A stack of two layers of electrons

Fermions with the Coulomb interaction fill parallel planes, each with density 1/(πr_s²) and a neutralizing background in that plane, with no tunnelling. In Hartree units, we bound the ground-state energy per particle, ε, for d = 0.4, 1 and 2.

Layer | Height z | Charge | r_s | Flavours | Mass
1 | 0 | −1 | 1 | 6 | 5
2 | d | −1 | 1 | 2 | 5

Bounds on ε are rounded outwards (lower ones down, upper ones up). Gaps and the trial's gain come from the printed numbers.

A layer with ν flavours has kinetic energy at least t = 1/(ν m r_s²), and its Fermi sea has the exchange energy −8/(3π√ν r_s). From above, each layer is independently a sea, a polarized sea or a crystal (a polarized determinant of Gaussians on a triangular lattice). Let x be its share of the particles.

Layer | Share x | t | Exchange | Best state | Kinetic | Potential
1 | 1/2 | 0.0333 | −0.347 | crystal | 0.2519 | −0.9167
2 | 1/2 | 0.1000 | −0.600 | crystal | 0.2519 | −0.9167
So Σxt = 0.0667 and ε ≤ −0.664.

From below (Onsager, Lieb–Narnhofer), smear each charge of layer i, and its background, over a ball of radius Rᵢ, and let zᵢⱼ be the layers' distances. By Newton's theorem that can only lower repulsion. The smeared energy is positive, once the self-energies 3x/(5R) are added. A sheet's potential is −2πn|z|, so unsmearing the backgrounds costs xᵢ⟨|zᵢⱼ + h − h′| − zᵢⱼ⟩/r_s,j² for each ordered pair of layers, h and h′ being heights in their balls. Within a layer that's 18xR/(35r_s²). For hollow shells 3/5 and 18/35 become 1/2 and 2/3.

d = 0.4 | 1 | 2
R | 0.82 | 0.82
R/r_s | 0.82 | 0.82
self-energy | 0.3659 | 0.3659
own background | 0.2109 | 0.2109
The overlap 1–2 (0.82 + 0.82 > 0.4) costs 0.1338. So ε ≥ 0.0667 − 0.7318 − 0.4218 − 0.1338, which certifies −1.221.

d = 1 | 1 | 2
R | 0.97 | 0.96
R/r_s | 0.97 | 0.96
self-energy | 0.3093 | 0.3125
own background | 0.2494 | 0.2469
The overlap 1–2 (0.97 + 0.96 > 1) costs 0.0211. So ε ≥ 0.0667 − 0.6218 − 0.4963 − 0.0211, which certifies −1.073.

d = 2 | 1 | 2
R | 1.08 | 1.08
R/r_s | 1.1 | 1.1
self-energy | 0.2778 | 0.2778
own background | 0.2777 | 0.2777
The overlap 1–2 costs less than 0.0001. So ε ≥ 0.0667 − 0.5556 − 0.5554 − 0.0001, which certifies −1.045.

ε ≥ | d = 0.4 | d = 1 | d = 2
equal shells | −1.280 (R = 0.65) | −1.119 (R = 0.77) | −1.089 (R = 0.87)
unequal shells | −1.280 | −1.119 | −1.089
unequal balls | −1.221 | −1.073 | −1.045
best gap/0.731, the trial's gain over Σxt | 76% | 56% | 52%